Cutting a C₁₄H₁₂ dianion with two hexagons into fragments: lower bounds in the Hubbard model

The neutral parent is C₁₄H₁₂, with the SMILES [CH2]c1cccc([CH2])c1-c1ccccc1. Its 14 carbons, numbered in that order, have one π orbital each, and the 15 bonds are 1–2–…–7, 8–9–…–14, 2–8, 6–8 and 9–14. The Hamiltonian is H = −t Σ hᵢⱼ + U Σ nᵢ↑nᵢ↓, where hᵢⱼ = Σσ (c†ᵢσ cⱼσ + h.c.) hops along a bond. Here t = 1 and U = 6, so energies are in units of t.

We bound E₀, the lowest energy of this finite lattice model with 16 π electrons, using interacting pieces of at most six atoms.

Bounds are rounded outwards (lower ones down, upper ones up, after a tiny safety margin that can shift even round values). Gaps and percentages come from the printed numbers.

From above, the best determinant found, which breaks spin symmetry with |n↑ − n↓| up to 0.89, gives 5.309 and a matrix-product state of bond dimension 200 gives E₀ ≤ 2.996, with a hopping energy of −12.8. For a lower bound, put xᵢ = nᵢ − 1 and qᵢ = xᵢ²/2. Since Σxᵢ = 2, the on-site terms equal 6Σqᵢ + 6, and any multiple μ(Σxᵢ − 2) can be subtracted. If H is cut into pieces, E₀ is at least the sum of their lowest eigenvalues, each taken over all electron numbers N and spins S (Anderson's bound).

Start with the bonds. Each term is shared equally among those of the 15 pieces that contain it. Here μ = 3, which leaves a constant of 12. Like pieces share a row.

piece | how many | N, S | energy ≥
−h₁₂ + 6q₁ + 2q₂ − 3x₁ − x₂ | 2 | 3, 1/2 | −1.0001
−h₂₃ + 2q₂ + 3q₃ − x₂ − (3/2)x₃ | 4 | 2, 0 | −1.1249
−h₂₈ + 2(q₂ + q₈) − (x₂ + x₈) | 3 | 2, 0 | −1.2361
−h₃₄ + 3(q₃ + q₄) − (3/2)(x₃ + x₄) | 6 | 2, 0 or 3, 1/2 | −1.0001

So E₀ ≥ 12 − 2×1.0001 − 4×1.1249 − 3×1.2361 − 6×1.0001 = −4.2087. The pieces' ground states disagree: ⟨q₂⟩ is 0.122 in {2, 3} but 0.250 in {1, 2} (the symmetry-averaged trial state has 0.139). Moving a little of a term to the piece where it contributes the higher energy raises the sum.

The next table tunes the shares, then adds a free-electron piece that spans the whole graph (its minimum is −Σ|one-electron levels|), and then lets overlapping pieces trade terms Sᵢ·Sⱼ, xᵢxⱼ and longer hops that cancel in the sum. Each entry has its own tuned μ. A piece that lies inside a larger one is dropped. A linking piece is a bond that those rings miss, with its neighbours if that makes at most six.

pieces | how many | atoms in each | equal | tuned | free piece | trades | gap/hopping energy | seconds
bonds | 15 | 2 | −4.21 | −4.06 | −2.15 | −2.15 | 40% | 1.7
stars (an atom and its neighbours) | 12 | 3–4 | 0.47 | 1.36 | 1.36 | 1.45 | 12% | 3.9
connected triples | 20 | 3 | −0.57 | −0.02 | 0.09 | 0.54 | 19% | 5.3
hexagons with linking pieces | 5 | 4–6 | 1.48 | 2.30 | 2.30 | 2.41 | 4.6% | 20
connected sets of four | 30 | 4 | −0.20 | 1.65 | 1.65 | 1.70 | 10% | 15
bonds with all their neighbours | 13 | 4–6 | 0.82 | 1.91 | 1.91 | 2.03 | 7.5% | 27

For the hexagons with linking pieces, the three steps remove 54%, 0% and 7% of the equal shares' gap.

Here is a whole certificate on the hexagons with linking pieces, with the shares from the column “tuned” rounded. Here μ = 1.9, which leaves a constant of 9.8. Copies are images under the symmetries of H. A piece's slack is its mean in the symmetry-averaged trial state less its bound.

piece | copies | N, S | energy ≥ | slack
−h₁₂ − 0.6h₂₃ − 0.45h₂₈ + 6q₁ + 4.55q₂ + 1.45q₃ + 0.65q₈ − 1.9x₁ − 1.45x₂ − 0.5x₃ − 0.2x₈ | 2 | 5, 1/2 | −1.034 | 0.110
−0.4(h₂₃ + h₅₆) − 0.2(h₂₈ + h₆₈) − (h₃₄ + h₄₅) + 1.05(q₂ + q₆) + 4.55(q₃ + q₅) + 6q₄ + 0.55q₈ − 0.35(x₂ + x₆) − 1.4(x₃ + x₅) − 1.9x₄ − 0.2x₈ | 1 | 6, 0 | −1.646 | 0.175
−0.35(h₂₈ + h₆₈) − h₈₉ − 0.3(h₉,₁₀ + h₉,₁₄) + 0.4(q₂ + q₆) + 4.15q₈ + 4.1q₉ + 0.6(q₁₀ + q₁₄) − 0.1(x₂ + x₆) − 1.3x₈ − 1.4x₉ − 0.15(x₁₀ + x₁₄) | 1 | 7, 1/2 | −1.241 | 0.265
−0.7(h₉,₁₀ + h₉,₁₄) − (h₁₀,₁₁ + h₁₁,₁₂ + h₁₂,₁₃ + h₁₃,₁₄) + 1.9q₉ + 5.4(q₁₀ + q₁₄) + 6(q₁₁ + q₁₂ + q₁₃) − 0.5x₉ − 1.75(x₁₀ + x₁₄) − 1.9(x₁₁ + x₁₂ + x₁₃) | 1 | 6, 0 | −2.591 | 0.082

So E₀ ≥ 9.8 − 2×1.034 − 1.646 − 1.241 − 2.591 = 2.254. The slacks of all copies add up to 0.742, which is this certificate's gap, and 36% of that lies in the piece on {2, 6, 8, 9, 10, 14}. The best entry in the table of all the cuts gives 2.41 ≤ E₀ ≤ 2.996.